Ground state of 26 particles with the Coulomb repulsion 1/r on a prolate spheroid

26 identical classical particles lie on the spheroid ρ² + (z/2)² = 1 (ρ is the distance from the z axis). Each of the 325 pairs adds v = 1/r, with r the straight-line distance. Enclose the lowest energy E₀ over all configurations.

Bounds are rounded outwards (lower ones down, upper ones up). Gaps come from the printed bounds.

The tangent in r² at r = 2.88 gives v ≥ 0.52083 − 0.020932r² (rounded outwards). All points lie in a ball of squared radius 4, so Σ_pairs r² ≤ 2704, and E₀ ≥ 112.6. A regular 26-gon at ρ = 1 has the distances 0.241, 0.479, 0.709, 0.929, 1.136, 1.326, 1.497, 1.646, 1.771, 1.87, 1.942, 1.985, 2. Unrounded, they give v = 4.15, 2.09, 1.41, 1.08, 0.880, 0.754, 0.668, 0.608, 0.565, 0.535, 0.515, 0.504, 0.500, so E₀ ≤ 365.

The best of 600 numerical descents (point group C2), with its particles grouped by place on the meridian, and with distances and energies from the unrounded positions:
particles | ρ | z | azimuths φ (°) | nearest r | Σv within
1 | 0.215 | 1.953 | 345 | 0.614 | 0
1 | 0.389 | 1.842 | 165 | 0.614 | 0
2 | 0.604 | 1.593 | 75 265 | 0.7 to 0.74 | 0.83
6 | 0.74 to 0.95 | 0.6 to 1.35 | 0 55 128 198 245 305 | 0.8 to 0.95 | 11.82
3 | 0.99 to 1 | 0.14 to 0.32 | 105 174 355 | 0.98 to 1 | 2.00
3 | 0.99 to 1 | −0.32 to −0.14 | 43 224 293 | 0.98 to 1 | 2.00
6 | 0.74 to 0.95 | −1.35 to −0.6 | 38 94 153 201 270 343 | 0.8 to 0.95 | 11.82
2 | 0.604 | −1.593 | 133 323 | 0.7 to 0.74 | 0.83
1 | 0.389 | −1.842 | 233 | 0.614 | 0
1 | 0.215 | −1.953 | 53 | 0.614 | 0
Pairs between rows add 170.87. The total, verified and rounded up, gives E₀ ≤ 200.17.

Let K(x, x′) = Σ_m K_m(s, s′) cos m(φ − φ′), s being the place on the meridian. If each K_m is a positive semidefinite form in a few functions of s, then Σ_ij K, with i = j included, is a sum of squares. Subtracting it and sharing the one-body terms among the pairs gives E₀ ≥ 325 min [v − 2K(x, x′) + W(x) + W(x′)] with W = −K(x, x)/25. With functions adapted to the trial configuration above, a semidefinite program picks K at sampled positions, and the minimum is then bounded rigorously on small cells that cover all positions. Its dual, the relaxed optimum, is a pair distribution that no configuration need have. The table gives its (uncertified) particle count and mean z in zones cut midway between the rows above. Gaps are relative to 26a|v′(a)| = 29.8, with a = 0.872 the median nearest distance.
functions for m = 0, 1, … | relaxed optimum | lower bound | gap | seconds
6 3 2 | 0.42 at 1.98, 3.59 at 1.81, 1.4 at 1.65, 6.01 at 0.71, 1.54 at 0.42, 1.6 at −0.41, 5.89 at −0.69, 1.51 at −1.64, 3.69 at −1.8, 0.35 at −2 | 187.0 | 44% | 4.0
7 5 4 2 | 1.43 at 1.94, 1.96 at 1.83, 0.35 at 1.53, 6.3 at 1, 3.53 at 0.22, 2.19 at −0.3, 6.31 at −0.97, 0.55 at −1.52, 2.16 at −1.84, 1.22 at −1.94 | 195.77 | 15% | 5.0
11 8 7 5 3 1 | 1.14 at 1.98, 0.87 at 1.88, 1.77 at 1.54, 7.05 at 0.94, 2.1 at 0.22, 2.25 at −0.21, 6.98 at −0.93, 1.82 at −1.54, 0.86 at −1.87, 1.16 at −1.97 | 199.49 | 2.3% | 6.1
13 12 11 9 8 6 4 2 | 0.99 at 1.99, 0.6 at 1.78, 2.66 at 1.62, 6.08 at 0.93, 2.71 at 0.19, 2.65 at −0.19, 6.03 at −0.93, 2.74 at −1.62, 0.54 at −1.78, 1 at −1.99 | 199.90 | 0.91% | 13
13 12 12 11 10 8 7 5 3 1 | 0.99 at 1.99, 0.61 at 1.78, 2.62 at 1.62, 6 at 0.94, 3.07 at 0.17, 2.43 at −0.21, 6.09 at −0.94, 2.55 at −1.62, 0.66 at −1.78, 0.98 at −1.99 | 199.91 | 0.87% | 14

Of the best kernel's gap of 0.26 (with shares from unrounded values), 13% is the trial's Σ_ij K, led by m = 2 (4%). Passing from sampled positions to whole cells loses 43%, and the rest is pairs above the minimum.

The number n of particles with |z| < 2 cos(5π/32) ≈ 1.764 is 22 in the trial and 23.42 in the best kernel's relaxed optimum. Adding up the table's zones by their means would give 22.76, but the cut runs through a zone. Once n is fixed, pairs with two, one or no particles there can have separate minima. For n = 22 a new kernel gives 231 × 0.615207 + 88 × 0.615189 + 6 × 0.615203 ≥ 199.94. One more kernel is made for n = 0 to 21 together and one for n = 23 to 26 together (28 s in all), and each n takes the best bound from any kernel, the earlier ones included:
n | E, at least
0 to 3 | 200.18
4 | 200.16
5 | 200.14
6 | 200.12
7 | 200.10
8 | 200.09
9 | 200.07
10 | 200.05
11 | 200.04
12 | 200.03
13 | 200.01
14 | 200.00
15 | 199.99
16 | 199.98
17 | 199.97
18 | 199.96
19 to 20 | 199.95
21 to 26 | 199.94
Bounds above 200.17 rule out all but n = 4 to 26 for a ground state. In all, 199.94 ≤ E₀ ≤ 200.17, a gap of 0.77% against the tangent's 294%.